Blume–Emery–Griffiths model on the simple cubic lattice, with J₁, J₂, J₃, K₁, h and D

The infinite simple cubic lattice consists of the integer points (x, y, z), with metric R² = x² + y² + z². Each site has a spin S = 0 or ±1, and H = Σ J SᵢSⱼ + Σ K Sᵢ²Sⱼ² + Σ D Sᵢ² − Σ h Sᵢ, counting each pair once, with couplings labelled by symmetry class.

class | R² | example | pairs per site
1 | 1 | (0,0,0) to (1,0,0) | 3
2 | 2 | (0,0,0) to (1,1,0) | 6
3 | 3 | (0,0,0) to (1,1,1) | 4

Bound the ground-state energy per site, E₀, for (J₁, J₂, J₃, K₁, h, D) = (6, 3, 2, −2, 26, 19), (20, 8, 1, 4, 118, 31), (10, 6, 9, −3, 175, −10) and (8, 5, 6, 2, 46, 1).

With spatial averages M = ⟨S⟩, Q = ⟨S²⟩, C = ⟨SᵢSⱼ⟩ and X = ⟨Sᵢ²Sⱼ²⟩, the energy per site is E = 3J₁C₁ + 6J₂C₂ + 4J₃C₃ + 3K₁X₁ − hM + DQ. An inequality that holds in every state of a small cluster can be averaged over all the cluster's symmetry images. That makes it a linear constraint on these moments in any configuration, periodic or not. Below, a, b, c, … are the values on a cluster's sites, in order, and brackets give the classes of their pairs. Each step adds a constraint that the last optimum violates, and minimizes E again. The steps were picked from a wider search, with the final certificate known.

For (6, 3, 2, −2, 26, 19), E = −26M + 19Q + 18C₁ + 18C₂ + 8C₃ − 6X₁. Term by term, E ≥ −76 at the moments (M, Q, C₁, C₂, C₃, X₁) = (1, 0, −1, −1, −1, 1).
On the site a (0,0,0), the integer N = a has ⟨N⟩ = M and ⟨N²⟩ = Q, so N(N−1) ≥ 0 gives L₁ = −M + Q ≥ 0. It was −1 at the last optimum; now linear programming gives E ≥ −57 at (1, 1, −1, −1, −1, 1).
On (0,0,0), (1,0,0) [in class 1], (a+b)(a+b−1) ≥ 0 gives L₂ = −M + Q + C₁ ≥ 0. It was −1; now E ≥ −39 at (1, 1, 0, −1, −1, 1).
On (0,0,0), (1,1,0) [in class 2], (a+b)(a+b−1) ≥ 0 gives L₃ = −M + Q + C₂ ≥ 0. It was −1; now E ≥ −31 at (0, 1, −1, −1, −1, 1).
On the equilateral triangle a (1,0,0), b (0,1,0), c (0,0,1) [all pairs in class 2], (a+b+c)(a+b+c−1) ≥ 0 gives L₄ = −M + Q + 2C₂ ≥ 0. It was −1; now E ≥ −22 at (0, 1, −1, −1/2, −1, 1).
On the rectangle a (0,0,0), b (1,1,0), c (0,0,1), d (1,1,1), add these lines, whose means follow the arrows:
  −(a + b + c + d) → −4M
  a² + b² + c² + d² → 4Q
  ac + bd → 2C₁
  ab + cd → 2C₂
  ad + bc → 2C₃
  −(a²c² + b²d²) → −2X₁
Over 3⁴ states the least sum is 0, so L₅ = −2M + 2Q + C₁ + C₂ + C₃ − X₁ ≥ 0. It was −3/2; now E ≥ −12 at (0, 1, −1, −1/2, −1/2, 0).
On the cube a (0,0,0), b (1,0,0), c (0,1,0), d (1,1,0), e (0,0,1), f (1,0,1), g (0,1,1), k (1,1,1) [ab, ac, ae, bd, bf, cd, cg, dk, ef, eg, fk, gk in class 1; ad, af, ag, bc, be, bk, ce, ck, df, dg, ek, fg in 2; ak, bg, cf, de in 3], N = a+b+c+d+e+f+g+k has ⟨N⟩ = 8M and ⟨N²⟩ = 8Q + 24C₁ + 24C₂ + 8C₃, so (N−1)(N−2) ≥ 0 gives L₆ = 1 − 12M + 4Q + 12C₁ + 12C₂ + 4C₃ ≥ 0. It was −15; now E ≥ −19/8 at (5/8, 5/8, 0, 0, 1, 1).
On the sites of L₂, −a − b + a² + b² + ab − a²b² ≥ 0 in all 3² states, so L₇ = −2M + 2Q + C₁ − X₁ ≥ 0. It was −1; now E ≥ −7/8 at (1/8, 1/8, 0, 0, 0, 0).
The certificate is E + 7/8 = L₂ + (3/2)L₄ + (9/2)L₅ + (7/8)L₆ + 2L₇ + (1/2)X₁, in which no term is negative. From above, a search of periodic cells suggests S = +1 at (0,0,0); otherwise S = 0, with periods (2,0,0), (0,2,0), (0,0,2) (8-site cell). Per cell SᵢSⱼ sums to 0 over 24, 0 over 48 and 0 over 32 pairs, which matches the optimum, so E₀ = −7/8.
Relative to the ordering energy (a uniformly random configuration’s energy minus this one’s), 10 + 7/8 = 87/8, the gap went 691%, 516%, 351%, 277%, 194%, 102%, 14%, 0, and dropping one constraint reopens it to 0.57% (L₂), 1.1% (L₄), 43% (L₅), 102% (L₆) or 14% (L₇). For general couplings the multipliers are 6J₁ + 3J₂ − 2J₃ − 3h + 2D on L₂, (6J₂ − 4J₃ − h + D)/2 on L₄, (8J₃ − h + D)/2 on L₅, (h − D)/8 on L₆, 2h − 3J₁ − 3J₂ − 2J₃ − D on L₇ and (4J₃ + 6K₁ + 3h − 6J₁ − 6J₂ − D)/2 on X₁. Varying J₂ alone, the proof holds for 8/3 ≤ J₂ ≤ 19/6.

For (20, 8, 1, 4, 118, 31), E = −118M + 31Q + 60C₁ + 48C₂ + 4C₃ + 12X₁. With L₁ to L₇, E ≥ −71 at (1, 1, 0, 1/4, 1, 0).
On the square a (0,0,0), b (1,0,0), c (0,1,0), d (1,1,0) [ab, ac, bd, cd in 1; ad, bc in 2], N = a+b+c+d has ⟨N⟩ = 4M and ⟨N²⟩ = 4Q + 8C₁ + 4C₂, so (N−1)(N−2) ≥ 0 gives L₈ = 1 − 6M + 2Q + 4C₁ + 2C₂ ≥ 0. It was −5/2; now E ≥ −44 at (1, 1, 3/4, 0, −1/2, 0).
On the regular tetrahedron a (0,0,0), b (1,1,0), c (1,0,1), d (0,1,1) [all pairs in class 2], N = a+b+c+d has ⟨N⟩ = 4M and ⟨N²⟩ = 4Q + 12C₂, so (N−1)(N−2) ≥ 0 gives L₉ = 1 − 6M + 2Q + 6C₂ ≥ 0. It was −3; now E ≥ −37 at (1, 1, 1/2, 1/2, −1, 0).
On the square a (0,0,0), b (1,0,0), c (0,1,0), d (1,1,0), add:
  −2(a + b + c + d) → −8M
  ab + ac + bd + cd → 4C₁
  2(ad + bc) → 4C₂
  a²b² + a²c² + b²d² + c²d² → 4X₁
Over 3⁴ states the least sum is −2, so L₁₀ = 1 − 4M + 2C₁ + 2C₂ + 2X₁ ≥ 0. It was −1; now E ≥ −29 at (1, 1, 1/2, 1/2, −1/2, 1/2).
On a (0,0,0), b (1,0,0), c (0,1,0), d (1,1,0), e (0,0,1), f (1,0,1), g (0,1,1) [ab, ac, ae, bd, bf, cd, cg, ef, eg in 1; ad, af, ag, bc, be, ce, df, dg, fg in 2; bg, cf, de in 3], N = a+b+c+d+e+f+g has ⟨N⟩ = 7M and ⟨N²⟩ = 7Q + 18C₁ + 18C₂ + 6C₃, so (N−2)(N−3) ≥ 0 gives L₁₁ = 6 − 35M + 7Q + 18C₁ + 18C₂ + 6C₃ ≥ 0. It was −7; now E ≥ −73/3 at (1, 1, 1/2, 1/2, 2/3, 1/2).
On the sites of L₆, N = a+b+c+d+e+f+g+k has ⟨N⟩ = 8M and ⟨N²⟩ = 8Q + 24C₁ + 24C₂ + 8C₃, so (N−3)(N−4) ≥ 0 gives L₁₂ = 3 − 14M + 2Q + 6C₁ + 6C₂ + 2C₃ ≥ 0. It was −5/3; now E ≥ −173/8 at (3/8, 3/8, 1/12, 1/12, 1/4, 1/12).
The certificate is E + 173/8 = (55/8)L₇ + (89/16)L₈ + L₉ + (151/16)L₁₀ + (1/8)L₁₁ + (13/8)L₁₂. Take S = +1 at (0,0,0), (1,1,0), (0,0,1); otherwise S = 0, with periods (2,0,0), (0,2,0), (0,0,2) (8-site cell). Per cell SᵢSⱼ sums to 2 over 24, 4 over 48 and 8 over 32 pairs, which matches the optimum, so E₀ = −173/8.
Relative to the ordering energy, 26 + 173/8 = 381/8, the gap went 104%, 47%, 32%, 15%, 5.7%, 0, and dropping one constraint reopens it to 8.5% (L₈), 2.4% (L₉), 7.6% (L₁₀), 0.13% (L₁₁) or 5.7% (L₁₂). Dropping just L₇ costs nothing. The simpler choice of S = +1 where y + z ≡ 0 mod 2; otherwise S = 0 (2-site cell) has moments (1/2, 1/2, 1/6, 1/6, 1/2, 1/6), so the certificate's nonzero term is L₁₁ = 1, and it lies (1/8)·1 = 1/8 above the lower bound.

For (10, 6, 9, −3, 175, −10), E = −175M − 10Q + 30C₁ + 36C₂ + 36C₃ − 9X₁. With L₁ to L₁₂, E ≥ −337/2 at (1, 1, 1, 5/6, −1, 5/6).
On (0,0,0), (1,1,1) [in class 3], (a+b−1)(a+b−2) ≥ 0 gives L₁₃ = 1 − 3M + Q + C₃ ≥ 0. It was −2; now E ≥ −117 at (1, 1, 2/3, 1/2, 1, 2/3).
On the sites of L₃, (a+b−1)(a+b−2) ≥ 0 gives L₁₄ = 1 − 3M + Q + C₂ ≥ 0. It was −1/2; now E ≥ −2529/22 at (17/22, 1, 6/11, 7/22, 7/22, 1).
On the sites of L₁₃, −a − b + ab ≥ −1 in all 3² states, so L₁₅ = 1 − 2M + C₃ ≥ 0. It was −5/22; now E ≥ −1747/16 at (15/16, 1, 1/4, 13/16, 7/8, 3/8).
On the sites of L₃, −a − b + ab ≥ −1 in all 3² states, so L₁₆ = 1 − 2M + C₂ ≥ 0. It was −1/16; now E ≥ −431/4 at (1, 1, 1/4, 1, 1, 1/4).
On the sites of L₆, N = a+b+c+d+e+f+g+k has ⟨N⟩ = 8M and ⟨N²⟩ = 8Q + 24C₁ + 24C₂ + 8C₃, so (N−5)(N−6) ≥ 0 gives L₁₇ = 15 − 44M + 4Q + 12C₁ + 12C₂ + 4C₃ ≥ 0. It was −6; now E ≥ −397/4 at (3/4, 1, 1/2, 1/2, 1/2, 1).
The certificate is E + 397/4 = L₇ + (79/3)L₁₅ + 7L₁₆ + (29/12)L₁₇ + (65/3)(1 − Q) + 8(1 − X₁). Take S = −1 at (0,0,0); otherwise S = +1, with periods (2,0,0), (0,2,0), (0,0,2) (8-site cell). Per cell SᵢSⱼ sums to 12 over 24, 24 over 48 and 16 over 32 pairs, which matches the optimum, so E₀ = −397/4.
Relative to the ordering energy, −32/3 + 397/4 = 1063/12, the gap went 78%, 20%, 18%, 11%, 9.6%, 0, and dropping one constraint reopens it to 0.28% (L₇), 13% (L₁₅), 1.7% (L₁₆) or 9.6% (L₁₇). As C₁ = 1/2 − L₇ − (2/3)L₁₅ − 2L₁₆ + (1/6)L₁₇ − (4/3)(1 − Q) + (1 − X₁), any configuration within ε of E₀ has 1/2 − ε ≤ C₁ ≤ 1/2 + (1/8)ε.

For (8, 5, 6, 2, 46, 1), E = −46M + Q + 24C₁ + 30C₂ + 24C₃ + 6X₁. With L₁ to L₁₇, E ≥ −28 at (0, 1, 5/12, −1/2, −1, 0).
On the sites of L₂, −a² − b² + a²b² ≥ −1 in all 3² states, so L₁₈ = 1 − 2Q + X₁ ≥ 0. It was −1; now E ≥ −23 at (0, 1/2, 1/3, −1/4, −1, 0).
On the sites of L₁₃, (a+b)(a+b−1) ≥ 0 gives L₁₉ = −M + Q + C₃ ≥ 0. It was −1/2; now E ≥ −335/16 at (−1/16, 15/16, 3/8, −1/2, −1, 7/8).
On the rectangle a (0,0,0), b (1,1,0), c (0,0,1), d (1,1,1) [ac, bd in 1; ab, cd in 2; ad, bc in 3], N = a+b+c+d has ⟨N⟩ = 4M and ⟨N²⟩ = 4Q + 4C₁ + 4C₂ + 4C₃, so N(N−1) ≥ 0 gives L₂₀ = −M + Q + C₁ + C₂ + C₃ ≥ 0. It was −1/8; now E ≥ −163/8 at (1/8, 7/8, 1/3, −1/3, −3/4, 3/4).
On the sites of L₉, N = a+b+c+d has ⟨N⟩ = 4M and ⟨N²⟩ = 4Q + 12C₂, so N(N−1) ≥ 0 gives L₂₁ = −M + Q + 3C₂ ≥ 0. It was −1/4; now E ≥ −159/8 at (1/8, 7/8, 1/4, −1/4, −3/4, 3/4).
The certificate is E + 159/8 = 6L₅ + (7/8)L₆ + 7L₁₅ + 12L₁₈ + (15/2)L₂₀ + 2L₂₁. Take S = 0 at (0,0,0); S = −1 at (1,0,0), (0,0,1), (1,0,1); otherwise S = +1, with periods (2,0,0), (0,2,0), (0,0,2) (8-site cell). Per cell SᵢSⱼ sums to 6 over 24, −12 over 48 and −24 over 32 pairs, which matches the optimum, so E₀ = −159/8.
Relative to the ordering energy, 10/3 + 159/8 = 557/24, the gap went 35%, 13%, 4.6%, 2.2%, 0, and dropping one constraint reopens it to 1.6% (L₅), 3.3% (L₆), 27% (L₁₈), 0.27% (L₂₀) or 2.2% (L₂₁). Dropping just L₁₅ costs nothing. For general couplings the multipliers are 6J₂ + 8J₃ − 12K₁ − h − 2D on L₅, (2J₁ − 4J₂ − 8J₃ + 6K₁ + h + D)/8 on L₆, 6K₁ + h + D − J₁ − 4J₂ − 4J₃ on L₁₅, 6J₂ + 8J₃ − 9K₁ − h − 2D on L₁₈, (8J₃ + 6K₁ − h + D)/2 on L₂₀ and 2J₂ − J₁ on L₂₁. Varying h alone, the proof holds for 39 ≤ h ≤ 52. Below 39 the structure is beaten by S = −1 where z ≡ 0 mod 2; otherwise S = +1 (2-site cell), with moments (0, 1, 1/3, −1/3, −1, 1).

The searches whose results were kept took 0.7 s.